A one-dimensional cluster A₂BC with contact forces

The real line holds two bosons A of mass 2, one particle B of mass 1 and a fixed centre C. H = Σpᵢ²/2mᵢ + Σgᵢⱼδ(xᵢ − xⱼ) over six pairs (ħ = 1), where g(AA) = −1, g(AB) = −3, g(AC) = −1 and g(BC) = −3. Is A₂BC stable, and where is the bottom E of its spectrum?

Decimal bounds, including those on the margin of stability, are rounded outwards (lower ones down, upper ones up). Percentages come from the printed bounds.

A pair of reduced mass μ has the cusp exp(−κ|x|), with κ = −μg: κ(AA) = 1 × 1 = 1, κ(AB) = 3 × 2/3 = 2, κ(AC) = 1 × 2 = 2 and κ(BC) = 3 × 1 = 3. So A₂ is bound at −½ × 1 × 1 = −1/2, AB is bound at −½ × 2 × 3 = −3, AC is bound at −½ × 2 × 1 = −1 and BC is bound at −½ × 3 × 3 = −9/2.

Share each particle's kinetic energy equally among its attractive pairs (three for A, three for B), which then have reduced masses μ(AA) = 3, μ(AB) = 2, μ(AC) = 6 and μ(BC) = 3. That gives E ≥ −Σμg²/2 = −39.

Barta: E is at least the least Hψ/ψ of any positive ψ. The product ψ of the six cusps cancels every δ, and decays in each gap at the rate a = Σκ of the pairs spanning it. With vᵢ = −∂ᵢ ln ψ/mᵢ, the six orderings up to reflection have
ordering | a | v | Hψ/ψ = −Σ½mv² | probability
AABC | 5, 8, 7 | −5/2, −3/2, 1, 0 | −25/4 − 9/4 − 1/2 = −9 | 35/214
AACB | 5, 8, 7 | −5/2, −3/2, 0, 7 | −25/4 − 9/4 − 49/2 = −33 | 35/214
ABAC | 5, 8, 7 | −5/2, −3, 1/2, 0 | −25/4 − 9/2 − 1/4 = −11 | 35/214
ABCA | 5, 8, 5 | −5/2, −3, 0, 5/2 | −25/4 − 9/2 − 25/4 = −17 | 49/214
ACAB | 5, 8, 7 | −5/2, 0, 1/2, 7 | −25/4 − 1/4 − 49/2 = −31 | 35/214
BAAC | 7, 8, 7 | −7, −1/2, 1/2, 0 | −49/2 − 1/4 − 1/4 = −25 | 25/214
The least value, in AACB, proves E ≥ −33. The probabilities go as 1/Πa, and averaging gives E ≤ −2199/107 ≤ −20.5514.

The v need not be a gradient. Squaring ∂ᵢ + mᵢvᵢ proves E ≥ −max Σ½mv² whenever the separation speeds of two neighbours, before and after their exchange, add up to at least −2g: 2 for AA, 6 for AB, 2 for AC and 6 for BC. The centre C keeps v = 0. The optimum rounds to this, with v reversed and negated in mirror images.
ordering | v | Σ½mv²
AABC | −3.79, −2.79, −0.72, 0 | 22.4074
AACB | −2.49, −1.49, 0, 5.28 | 22.3594
ABAC | −4, −3.54, 0.39, 0 | 22.4179
ABCA | −3.49, −3, 0, 2.39 | 22.3922
ACAB | −2, 0, 0.51, 6.02 | 22.3803
BAAC | −6.54, −1, 0, 0 | 22.3858
In ACAB, for instance, AC has 2 + 0 = 2 with CAAB, CA has 0.51 + 1.49 = 2 with AACB and AB has 5.51 + 0.49 = 6 with ACBA. Hence E ≥ −22.4179.

For an upper bound, let the rate in a gap depend freely on the two groups that it separates: a = 5.6 for A–ABC, 6.1 for B–A₂C, 9.1 for C–A₂B, 9.1 for A₂–BC and 8.6 for AB–AC.
ordering | probability | v | Σ½mv² | contacts Σga
AABC | 0.1279 | −2.8, −1.75, 0, 0 | 10.90 | −5.6 − 27.3 − 27.3 = −60.2
AACB | 0.1908 | −2.8, −1.75, 0, 6.1 | 29.51 | −5.6 − 9.1 − 18.3 = −33
ABAC | 0.1353 | −2.8, −3, −0.25, 0 | 12.40 | −16.8 − 25.8 − 9.1 = −51.7
ABCA | 0.2199 | −2.8, −3, 0, 2.8 | 20.18 | −16.8 − 25.8 − 5.6 = −48.2
ACAB | 0.2019 | −2.8, 0, 1.25, 6.1 | 28.01 | −5.6 − 8.6 − 18.3 = −32.5
BAAC | 0.1242 | −6.1, −1.25, −0.25, 0 | 20.23 | −18.3 − 8.6 − 9.1 = −36
The unrounded entries give E ≤ −21.3163, and sums of 3, 8 and 24 such functions, with identical particles told apart and then symmetrized, give −21.4093, −21.6371 and −21.7130 (1.0 s).

Against E ≤ −21.7130, relative gaps are 80% for shared kinetic energy, 52% for Barta and 3.1% for the unrounded v, whose bound is −22.3849 (10 ms). Uncertified, the optimum's multipliers (and the trial state) give probability 0.219 (0.228) to ABCA, 0.254 (0.220) to ACAB and 0.224 (0.205) to AACB, the trial state's three likeliest orderings, while ⟨δ⟩ is 2.78 (2.85) for AA, 3.43 (3.25) for AB, 3.85 (4.00) for AC and 4.56 (4.32) for BC.

The same bound on the fragments gives thresholds of at least −11.8586 for A + ABC, at least −8.4162 for C + A₂B, −5 for A₂ + BC, −4 for AB + AC and at least −3.3800 for B + A₂C. So A₂BC is stable, by at least 9.8544, or about 45% of |E|.